Boundary terms in a cluster bound for the extended Hubbard model on the two-leg ladder at n = 1

Spin-½ electrons move on an infinite one-dimensional lattice with sites A and B in each cell. Each cell's bonds, with the far end's cell offset in brackets, are of two types:
  α (legs): A–A(1), B–B(1), with t = 1, V = 2
  β (rungs): A–B, with t = 0.5, V = 1
Each site has three bonds.

  H = Σ_bonds [−t T_ij + V q_i q_j] + Σ_sites (U/2) q_i²,

with T_ij = Σ_σ (c†_iσ c_jσ + h.c.) and q_i = n_i − 1. Here U = 12. There is n = 1 electron per site, and e is the ground-state energy per site.

Take the cluster A0 B0 A1 B1 A2 B2, with sites numbered 1 to 6 in that order. Sites are named by position, so B1 is site B of cell 1. Which equalities between the means of equivalent operators raise its lower bound on e most, starting from equal weights?

Bounds are rounded outwards (lower ones down, upper ones up). Gaps and percentages come from the printed numbers.

Averaging a ground state over the lattice's symmetries keeps its energy and gives equivalent terms equal means. All sites are equivalent. So if a cluster operator h has the same total coefficient, for each type of term, as one cell of H, then 2e = ⟨h⟩, which is at least the lowest level λ of h over all sectors of particle number and Sᶻ. Particle–hole symmetry makes a chemical potential unnecessary. A cluster's means refer to the lowest state of h, or to a mixture if there are several. The cluster has the bonds α 13 24 35 46, β 12 34 56. Equal weights give
  h = −0.5(T_13 + T_24 + T_35 + T_46) − (1/6)(T_12 + T_34 + T_56) + 2(q_1² + q_2² + q_3² + q_4² + q_5² + q_6²) + (q_1 q_3 + q_2 q_4 + q_3 q_5 + q_4 q_6) + (1/3)(q_1 q_2 + q_3 q_4 + q_5 q_6),
and e ≥ −0.4700. The largest sector has 400 states. Some of the means that should agree are (uncertified)
  q_1² 0.067, q_3² 0.120;
  T_12 0.202, T_34 0.079.

Upper bounds come from trial states. Uncorrelated sites, filled at random so as to minimize just the on-site terms, have energy 0. A Hartree–Fock state in a doubled cell (local spins up to 0.48, hardly any net spin) gives e ≤ −0.2185. Matrix-product states of bond dimension 16, 40 and 100 give e ≤ −0.2693, −0.2774 and −0.2790. A gap is the distance from a lower bound to −0.2790, relative to the energy 0.2790 gained over the uncorrelated sites.

If operators F and G are equivalent in the lattice, a multiple of F − G may be added to h, and the best one forces ⟨F⟩ = ⟨G⟩. Below, operators are averaged over the permutations generated by (1 2)(3 4)(5 6) and (1 5)(2 6). We write S_i for the spin at i, X_ij = Σ_σ (c†_iσ c_jσ + h.c.)(n_i,−σ − ½), Y_ij = Σ_σ (c†_iσ c_jσ + h.c.)(n_i,−σ − n_j,−σ)² and S_ij = ½ c†_i σ c_j + h.c. (σ being the Pauli matrices). For the five types of operator whose means disagree most, among simple ones on up to three orbitals, imposing just the most violated relation gives
  S_3·S_4 − S_1·S_2, with mean 0.241: e ≥ −0.4594;
  T_12 − T_34, with mean 0.123: e ≥ −0.4677;
  Y_12 − Y_34, with mean 0.120: e ≥ −0.4671;
  q_3² − q_1², with mean 0.053: e ≥ −0.3986;
  q_3² T_24 − q_1² T_24, with mean 0.044: e ≥ −0.4509.
Each step below makes such trials and keeps the best, reoptimizing all coefficients. An arrow is a translation, and ~ another symmetry.
step | F | G | their sites | ⟨F⟩, ⟨G⟩ before | both after | lower bound | its rise as a share of the starting gap
1 | q_3² | q_1² | A1 → A0 | 0.120, 0.067 | 0.076 | −0.3986 | 37%
2 | T_12 | T_34 | A0 B0 → A1 B1 | 0.518, 0.026 | 0.148 | −0.3513 | 25%
3 | q_3² S_1·S_4 | q_1² S_2·S_3 | A1 A0 B1 ~ A0 B0 A1 | 0.006, −0.014 | 0.001 | −0.3469 | 2.3%
4 | S_1·S_23 | S_3·S_14 | A0 B0 A1 ~ A1 A0 B1 | 0.006, −0.028 | −0.007 | −0.3447 | 1.2%
5 | Y_34 | Y_12 | A1 B1 → A0 B0 | 0.091, 0.085 | 0.090 | −0.3445 | 0.1%
6 | X_32 | X_14 | A1 B0 ~ A0 B1 | 0.012, 0.006 | 0.009 | −0.3442 | 0.2%
7 | S_1·S_2 | S_3·S_4 | A0 B0 → A1 B1 | −0.045, −0.053 | −0.051 | −0.3442 | 0%

Steps 3, 4, 5, 6 and 7 bring in operators that h did not contain. Rounded to three decimals, the final certificate adds to h
  6.615(q_3² − q_1²) + 0.487(T_12 − T_34) + 0.571(q_3² S_1·S_4 − q_1² S_2·S_3) + 0.339(S_1·S_23 − S_3·S_14) + 0.176(Y_34 − Y_12) + 0.193(X_32 − X_14) + 0.01(S_1·S_2 − S_3·S_4).
With 0, 1, 2, … electrons the lowest levels are about 17.00, 8.63, 1.80, 0.82, −0.07, −0.47, −0.688, −0.47, −0.07, 0.82, 1.80, 8.63, 17.00. The proved minimum gives e ≥ −0.6885/2 ≥ −0.3443. A separate certificate, not shown, has less rounded coefficients, and its own minimum over all particle numbers gives −0.3442.

Optimizing the weights of H's terms imposes 3 relations and gives −0.3511. Whole families, with P_ij = c†_i↑ c†_i↓ c_j↓ c_j↑ + h.c. and R_kij = c†_k↑ c†_k↓ (c_i↓ c_j↑ + c_j↓ c_i↑) + h.c., add to that:
family | more relations | lower bound | share of that gap closed
+ q_k² S_i·S_j | 3 | −0.3459 | 7.2%
+ S_i·S_j | 1 | −0.3465 | 6.4%
+ S_k·S_ij | 1 | −0.3491 | 2.8%
+ X_ij | 1 | −0.3491 | 2.8%
+ q_k T_ij | 1 | −0.3508 | 0.4%
+ q_k² T_ij | 2 | −0.3509 | 0.3%
+ Y_ij | 1 | −0.3509 | 0.3%
+ R_kij | 1 | −0.3510 | 0.1%
+ the families on up to two orbitals together | 5 | −0.3455 | 7.8%
+ the families on up to three orbitals together | 13 | −0.3439 | 10%
The single families' largest mismatches at the optimized weights are q_1² S_3·S_4 0.006 against q_3² S_1·S_2 −0.017; S_3·S_4 −0.099 against S_1·S_2 −0.305; S_1·S_23 −0.0004 against S_3·S_14 −0.036; X_32 0.016 against X_14 0.003; q_1 T_23 −0.017 against q_3 T_14 −0.020; q_1² T_34 0.010 against q_3² T_12 0.006; Y_12 0.131 against Y_34 0.120; R_314 0.021 against R_123 0.019.
The families q_i² q_j² and P_ij, with two relations in all, gain next to nothing alone and have no row. The last row took 0.3 s from a warm start, and the seven chosen relations reach 99.8% of its gain over their starting point.

The gap 0.0649 of the best bound splits among the terms of H by the difference of their uncertified means:
term | coefficient per site | mean in the bound | in the best trial state | part of the gap
q_i² | 6 | 0.0680 | 0.0505 | −0.105
T_ij on α bonds | −1 | 0.6615 | 0.5015 | 0.160
q_i q_j on α bonds | 2 | −0.0330 | −0.0233 | 0.019
T_ij on β bonds | −0.25 | 0.0921 | 0.1287 | −0.009
q_i q_j on β bonds | 0.5 | −0.0025 | −0.0028 | −0.0002

Result: −0.3439 ≤ e ≤ −0.2790, a gap of 23%. The lower bound comes from adding the families on up to three orbitals together, by a separate certificate that is not shown. The best mean-field energy found, −0.2185, is too high by 0.0605 to 0.1254.